Casimir bounds for Fe₁₄ as a 14-site fragment of the simple cubic lattice

Sites 1, 3…10, 12 are Fe²⁺ (s = 2); sites 2, 11, 13, 14 are Fe³⁺ (s = 5/2). H = Σ J Sᵢ·Sⱼ over 22 bonds (model values, cm⁻¹):
J = 6 on 1–2, 2–3, 2–5, 2–8, 5–11, 8–11, 10–11, 10–13, 11–12, 12–14
J = 2 on 1–4, 1–7, 3–6, 3–9, 4–5, 4–10, 5–6, 6–12, 7–8, 7–10, 8–9, 9–12
Bound E₀, the lowest of its 1.3×10¹⁰ energies, by splitting H into solvable pieces.

Bounds are rounded outwards (lower ones down, upper ones up). Gaps, the slack and its shares come from the printed numbers.

If H is a sum of pieces, E₀ is at least the sum of their lowest eigenvalues. S(A) sums the spins on the sites A, so S(A)² = Σ s(s+1) + 2Σ Sᵢ·Sⱼ. Two such spins of sizes a and b, coupled to c (written a ⊗ b → c), have S(A)·S(B) = [c(c+1) − a(a+1) − b(b+1)]/2. Images are under the 4 symmetries generated by (1 3)(4 6)(7 9)(10 12)(13 14) and (4 7)(5 8)(6 9).

Minimizing each bond, E₀ ≥ −10×6×2×(5/2 + 1) − 12×2×2×(2 + 1) = −564. That would need S₅·S(2,4,6,11) = −2×7 − 2×6 = −26, below its minimum −20.

A star is a site with some of its neighbours. A linear program shares the couplings among stars:
  4 S₂·S(1,3,5,8) ≥ −4×(5/2)×(8 + 1) = −90
  2 S₅·S(2,4,6,11) ≥ −2×2×(9 + 1) = −40; likewise S₈·S(2,7,9,11)
  2 S₁₀·S(4,7,11,13) ≥ −2×2×(9 + 1) = −40; likewise S₁₂·S(6,9,11,14)
  4 S₁₁·S(5,8,10,12) ≥ −4×(5/2)×(8 + 1) = −90
  2 S₁·S(2,4,7) ≥ −2×2×(13/2 + 1) = −30; likewise S₃·S(2,6,9)
  4 S₁₀·S₁₃ ≥ −4×2×(5/2 + 1) = −28; likewise S₁₂·S₁₄
Pairs in several pieces get their full J: 4 + 2 = 6 on 1–2, 2–5, 5–11, 10–11, 10–13 (and pairs equivalent by symmetry). So E₀ ≥ −90 − 2×40 − 2×40 − 90 − 2×30 − 2×28 = −456. Bicliques such as S(1,5)·S(2,4) gain nothing.

Any state's mean energy bounds E₀ from above. A collinear state with 2, 4, 6, 7, 9, 11, 13, 14 down satisfies every bond and gives −10×30 − 12×8 = −396. In a coupled state Sᵢ acts as gᵢS(A) (projection theorem), with g = 1 at first. Joining A to B adds the energy K times the product S(A)·S(B), where K = Σ J gᵢgⱼ over the bonds between them:
  Align S(1,3,5,8) to 8: g = 1/4.
  Align S(4,7,11,13) to 9: g = 2/9 for s = 2 and 5/18 for s = 5/2.
  Align S(6,9) to 4: g = 1/2.
  S(4,7,11,13) with S₁₀, 9 ⊗ 2 → 7: product (56 − 90 − 6)/2 = −20, K = 2×2×(2/9) + 2×6×(5/18) = 38/9, energy −760/9; g scales by (90 − 20)/56 = 5/4 and −1/4.
  S(4,7,10,11,13) with S(6,9), 7 ⊗ 4 → 11: product (132 − 56 − 20)/2 = 28, K = 0, energy 0; g scales by (56 + 28)/132 = 7/11 and 4/11.
  S(1,3,5,8) with S₂, 8 ⊗ 5/2 → 11/2: product (35.75 − 72 − 8.75)/2 = −22.5, K = 4×6×(1/4) = 6, energy −135; g scales by (72 − 22.5)/35.75 = 18/13 and −5/13.
  S(1,2,3,5,8) with S(4,6,7,9,10,11,13), 11/2 ⊗ 11 → 11/2: product (35.75 − 35.75 − 132)/2 = −66, K = 4×2×(35/198)×(9/26) + 4×2×(2/11)×(9/26) + 2×6×(175/792)×(9/26) = 1093/572, energy −3279/26; g scales by (35.75 − 66)/35.75 = −11/13 and 24/13.
  S(1…11,13) with S₁₄, 11/2 ⊗ 5/2 → 8: product (72 − 35.75 − 8.75)/2 = 13.75, K = 0, energy 0; g scales by (35.75 + 13.75)/72 = 11/16 and 5/16.
  S(1…11,13,14) with S₁₂, 8 ⊗ 2 → 6: product (42 − 72 − 6)/2 = −18, K = 2×2×(3/13) + 6×(175/624) + 6×(5/16) = 233/52, energy −2097/26.
So E₀ ≤ −760/9 − 135 − 3279/26 − 2097/26 < −426.21, with S = 6.

method | certified E₀ | relative gap to −436.86
22 bonds | ≥ −564.00 | 29%
+ 90 stars | ≥ −456.00 | 4.4%
+ 11 bicliques | ≥ −456.00 | 4.4%
+ mixtures of S(A)², S(B)², S(A)·S(B) on pairs, ≤ 6 connected sites, stars or bicliques (0.8 s) | ≥ −456.00 | 4.4%
SDP, ⟨O†O⟩ ≥ 0 for O linear in the spins (35 moments, <0.1 s) | ≥ −578.75 | 32%
SDP, O quadratic (1257 moments, 3 s) | ≥ −437.44 | 0.13%
collinear | ≤ −396.00 | 9.4%
coupled | ≤ −426.21 | 2.4%
matrix-product state (80 multiplets kept, S = 6, 7 s) | ≤ −436.86 | 0

Uncertified ⟨Sᵢ·Sⱼ⟩, averaged over images, in the matrix-product state (coupled state in brackets): −5.63 (−5.63) on 1–2, −4.44 (−4.10) on 1–4, −5.45 (−5.63) on 2–5, −4.22 (−4.10) on 4–5, −4.04 (−4.30) on 4–10, −5.53 (−5.05) on 5–11, −5.30 (−5.30) on 10–11, −6.04 (−5.59) on 10–13. The last split's slack, −436.86 + 456 = 19.14, divides among its pieces by how far their means in that state (from unrounded correlations) exceed their minima:
piece | mean | minimum | share with images
4 S₁₀·S₁₃ | −24.14 | −28 | 40%
4 S₁₁·S(5,8,10,12) | −86.6 | −90 | 18%
2 S₁₀·S(4,7,11,13) | −38.8 | −40 | 13%
2 S₅·S(2,4,6,11) | −38.85 | −40 | 12%
2 S₁·S(2,4,7) | −29.0 | −30 | 10%
4 S₂·S(1,3,5,8) | −88.64 | −90 | 7%